Free energy of the three-state Potts antiferromagnet on a three-dimensional net with coordination 2, 4, 6 and 8

The infinite net has sites A, B, C and D in each cell (x,y,z). The bonds are A–B, A–B(0,−1,0), A–C, A–C(−1,0,0), A–C(0,−1,0), A–C(0,0,−1), C–D, C–D(−1,0,0), C–D(0,−1,0), C–D(0,0,−1) and their translates, where a bare letter means cell 0. Each site has one of the colours a, b, c, and δᵢⱼ is 1 for equal colours and 0 otherwise. The Boltzmann weight has a factor (1/2)^δᵢⱼ for each bond. Z sums these weights on a box of N sites with free boundaries. Bound p = lim (ln Z)/N, which is −βf per site.

Bounds are rounded outwards (lower ones down, upper ones up), and the gaps between them come from the printed numbers.

Give the states a, b, c independent probabilities (10/21, 1/21, 10/21) on A; (4/15, 7/15, 4/15) on B; (1/12, 5/6, 1/12) on C; (8/17, 1/17, 8/17) on D. By Gibbs–Bogoliubov, p is at least any state's entropy plus its mean log weight, here 0.8386 + 0.3846 ln(1/2), so p ≥ 0.5720.

Order the sites by z, then y, then x, then letter, and write the weight as a product of one factor W per site, which depends on that site and on a few earlier ones, its shield. Summing over the last site turns its W into a number R(shield), and so on backwards, so each site multiplies Z by between min R and max R. Moving a positive factor from some sites in one W to their translates in another leaves p unchanged, and can make R more even. Each site is numbered 0, and its shield 1, 2, … is the first k of its list, but always includes those before the semicolon, with which it interacts.
A: C(−1,0,0), C(0,−1,0), B(0,−1,0), C(0,0,−1); D(−1,0,0), D(0,−1,0), D(0,0,−1), C(0,1,−1), C(1,−1,0)
B: A; C(0,1,−1), D(−1,0,0), D(0,1,−1), D(−1,1,−1), D(0,−1,0), D(0,0,−1), C(0,2,−1), C(1,1,−1)
C: A, D(−1,0,0), D(0,−1,0), D(0,0,−1); C(1,−1,0), B, C(0,1,−1), B(1,−1,0), C(1,0,−1)
D: C; D(1,−1,0), D(0,1,−1), D(1,0,−1), C(1,1,−1), C(1,−1,0), C(0,2,−1), C(2,−1,0), B
Shield states are listed up to permuting the colours.

With nothing moved, only the sites that interact with site 0 matter.
A: W = (1/2)^(δ₀₁ + δ₀₂ + δ₀₃ + δ₀₄), so R(aaaa) = 1/16 + 2 = 33/16, R(aaab) = R(aaba) = R(abaa) = R(abbb) = 1/8 + 1/2 + 1 = 13/8, R(aabb) = R(abab) = R(abba) = 2×1/4 + 1 = 3/2, and otherwise R = 5/4.
B: W = (1/2)^δ₀₁, and R = 1/2 + 2 = 5/2 always.
C: W = (1/2)^(δ₀₁ + δ₀₂ + δ₀₃ + δ₀₄), so R(aaaa) = 1/16 + 2 = 33/16, R(aaab) = R(aaba) = R(abaa) = R(abbb) = 1/8 + 1/2 + 1 = 13/8, R(aabb) = R(abab) = R(abba) = 2×1/4 + 1 = 3/2, and otherwise R = 5/4.
D: W = (1/2)^δ₀₁, and R = 1/2 + 2 = 5/2 always.
Hence 5/4 × 5/2 × 5/4 × 5/2 ≤ e^(4p) ≤ 33/16 × 5/2 × 33/16 × 5/2, and 0.569 ≤ p ≤ 0.821.

At k = 4, move factors from 2,3 of C to 0,2 of D; 2,4 of C to 0,4 of D and 3,4 of C to 0,3 of D.
A: W = (1/2)^(δ₀₁ + δ₀₂ + δ₀₃ + δ₀₄), so R(aaaa) = 1/16 + 2 = 33/16, R(aaab) = R(aaba) = R(abaa) = R(abbb) = 1/8 + 1/2 + 1 = 13/8, R(aabb) = R(abab) = R(abba) = 2×1/4 + 1 = 3/2, and otherwise R = 5/4.
B: W = (1/2)^δ₀₁, and R = 1/2 + 2 = 5/2 always.
C: W = (1/2)^(δ₀₁ + δ₀₂ + δ₀₃ + δ₀₄) · (7/8)^(δ₂₃ + δ₂₄ + δ₃₄), so R(aaaa) = 0.042 + 2×0.670 = 1.382, R(aaab) = R(aaba) = R(abaa) = 0.109 + 0.438 + 0.875 = 1.422, R(aabb) = R(abab) = R(abba) = 2×0.219 + 0.875 = 1.313, R(aabc) = R(abac) = R(abca) = 0.250 + 2×0.500 = 1.250, R(abbb) = 0.335 + 0.084 + 0.670 = 1.089, R(abbc) = R(abcb) = R(abcc) = 2×0.4375 + 0.2188 ≈ 1.094.
D: W = (1/2)^δ₀₁ · (8/7)^(δ₀₂ + δ₀₃ + δ₀₄), so R(aaaa) = 256/343 + 2 = 942/343, R(aaab) = R(aaba) = R(abaa) = 32/49 + 8/7 + 1 = 137/49, R(aabb) = R(abab) = R(abba) = 4/7 + 64/49 + 1 = 141/49, R(aabc) = R(abac) = R(abca) = 4/7 + 2×8/7 = 20/7, R(abbb) = 1/2 + 512/343 + 1 = 2053/686, R(abbc) = R(abcb) = R(abcc) = 1/2 + 64/49 + 8/7 = 289/98.
Hence, rounding outwards, 5/4 × 5/2 × 1.088 × 942/343 ≤ e^(4p) ≤ 33/16 × 5/2 × 1.422 × 2053/686, and 0.558 ≤ p ≤ 0.773.

Next, arbitrary moved factors are optimized for each side separately, the lower one by a local search, which tries breaking the symmetry only up to k = 8. The upper bound is then the Markov entropy decomposition, which replaces the entropy per site by that of a site given its shield. Gaps are relative to Δ = p − 0.5210, the gain over uniformly random states, which is 0.130 at the midpoint of the best bounds.
k | shield states | p ≥ | p ≤ | gap/Δ | time
1 | 30 | 0.597 | 0.821 | 172% | 0.2 s
2 | 32 | 0.600 | 0.753 | 118% | 0.3 s
3 | 38 | 0.600 | 0.753 | 118% | 0.3 s
4 | 56 | 0.602 | 0.732 | 100% | 0.3 s
5 | 164 | 0.604 | 0.720 | 89% | 0.5 s
6 | 488 | 0.609 | 0.717 | 83% | 1 s
7 | 1,460 | 0.617 | 0.694 | 59% | 5 s
8 | 4,376 | 0.621 | 0.691 | 54% | 17 s
9 | 13,124 | 0.621 | 0.681 | 46% | 11 s

The Bethe approximation, 0.6428, is not excluded by the bounds. At k = 6, the upper bound is 0.821 with nothing moved, no better with one-site factors, 0.722 with pairs, 0.718 with triples and 0.717 with four-site factors, as with all factors.

The local distribution that attains the k = 9 upper bound has, uncertified, ⟨δᵢⱼ⟩ = 0.142, against 0.154 in the product state. With the weight (1/2)^(δᵢⱼ) changed to w^(δᵢⱼ), w = 1/3 gives p ≤ 0.582 and w = 3/4 gives p ≤ 0.885. As p is convex in ln w, with slope (5/2)⟨δᵢⱼ⟩, chords to p ≥ 0.621 prove 0.03 ≤ ⟨δᵢⱼ⟩ ≤ 0.27, averaged over bonds.